Two coupled potential curves

(a) A particle on the line with two internal states has H = −d²/dx² + [[V₁, C], [C, V₂]] (ħ²/2m = 1), with V₁ = x², V₂ = 9x² − 6x and C = x/2. Enclose its lowest energy E₀.
(b) As in (a), with C = 2x.
(c) As in (a), with C = 3x.

Bounds are rounded outwards (lower ones down, upper ones up). Gaps and percentages come from the rounded numbers as printed.

(a) Each channel obeys −d²/dx² ≥ W′ − W² with a W of its own. So with Uᵢ = Vᵢ + Wᵢ′ − Wᵢ², H ≥ E if U₁ > E and (U₁ − E)(U₂ − E) ≥ C² everywhere.

Take W₁ = W₂ = x, and E = −1/2. Then
  U₁ − E = 3/2
  U₂ − E = 8x² − 6x + 3/2
  (U₁ − E)(U₂ − E) − C² = 47x²/4 − 9x + 9/4 = 9(x − 1/2)² + 11x²/4
so E₀ ≥ −1/2 = −0.5.

Take W₁ = x and W₂ = 5x/2 − 1, and E = 7/8. Then
  U₁ − E = 1/8
  U₂ − E = 11x²/4 − x + 5/8
  (U₁ − E)(U₂ − E) − C² = 3x²/32 − x/8 + 5/64 = (3/32)(x − 2/3)² + 7/192
so E₀ ≥ 7/8 = 0.875.

Upper bound. Put exp(−a(x − bᵢ)²/2) in channel i, with overlap exp(−a(b₁ − b₂)²/4). For a = 1, b₁ = 0 and b₂ = 1, the channels' energies are 1/2 + 1/2 = 1 and 1/2 + 9/2 + 3 = 8, and their coupling is e^(−1/4)/4. So E₀ ≤ 9/2 − √((7/2)² + e^(−1/2)/16) < 0.995.

So 0.875 ≤ E₀ ≤ 0.995, a gap of 6.0% of the height above the lower adiabatic curve's minimum (2.00). Numerically (uncertified) E₀ ≈ 0.9763. On the same scale the lower bounds −0.500 and 0.875 miss it by 74% and 5.1%, and the upper by 0.94%.

(b) Take W₁ = W₂ = x, and E = −1. Then
  U₁ − E = 2
  U₂ − E = 8x² − 6x + 2
  (U₁ − E)(U₂ − E) − C² = 12x² − 12x + 4 = 12(x − 1/2)² + 1
so E₀ ≥ −1.

Take W₁ = 2x/3 − 1/3 and W₂ = 2x − 1, and E = 0. Then
  U₁ − E = 5x²/9 + 4x/9 + 5/9 = (5/9)(x + 2/5)² + 7/15
  U₂ − E = 5x² − 2x + 1
  (U₁ − E)(U₂ − E) − C² = 25x⁴/9 + 10x³/9 − 14x²/9 − 2x/3 + 5/9 = (x − 1/2)²[(25/9)(x + 7/10)² + 5/18] + 7/48
so E₀ ≥ 0.

For a = 1, b₁ = 0 and b₂ = 1, the channels' energies are 1/2 + 1/2 = 1 and 1/2 + 9/2 + 3 = 8, and their coupling is e^(−1/4). So E₀ ≤ 9/2 − √((7/2)² + e^(−1/2)) < 0.92.

So 0.00 ≤ E₀ ≤ 0.92, a gap of 46% of the height above the lower adiabatic curve's minimum (2.00). Numerically (uncertified) E₀ ≈ 0.610. On the same scale the lower bounds −1.00 and 0.00 miss it by 81% and 31%, and the upper by 16%.

(c) Take W₁ = W₂ = x, and E = −3/2. Then
  U₁ − E = 5/2
  U₂ − E = 8x² − 6x + 5/2
  (U₁ − E)(U₂ − E) − C² = 11x² − 15x + 25/4 = 9(x − 5/6)² + 2x²
so E₀ ≥ −3/2 = −1.5.

Take W₁ = x/2 − 1/4 and W₂ = 2x − 1, and E = −3/4. Then
  U₁ − E = 3x²/4 + x/4 + 19/16 = (3/4)(x + 1/6)² + 7/6
  U₂ − E = 5x² − 2x + 7/4
  (U₁ − E)(U₂ − E) − C² = 15x⁴/4 − x³/4 − 9x²/4 − 31x/16 + 133/64 = (x − 7/10)²[(15/4)(x + 2/3)² + 25/21] + (31/560)(x − 7/2)²
so E₀ ≥ −3/4 = −0.75.

For a = 2, b₁ = 2/3 and b₂ = 2/3, the channels' energies are 1 + 1/4 + 4/9 = 61/36 and 1 + 9/4 = 13/4, and their coupling is 2. So E₀ ≤ 89/36 − √((7/9)² + 4) = 89/36 − √373/9 < 0.33.

So −0.75 ≤ E₀ ≤ 0.33, a gap of 55% of the height above the lower adiabatic curve's minimum (1.96). Numerically (uncertified) E₀ ≈ 0.119. On the same scale the lower bounds −1.50 and −0.75 miss it by 83% and 44%, and the upper by 11%.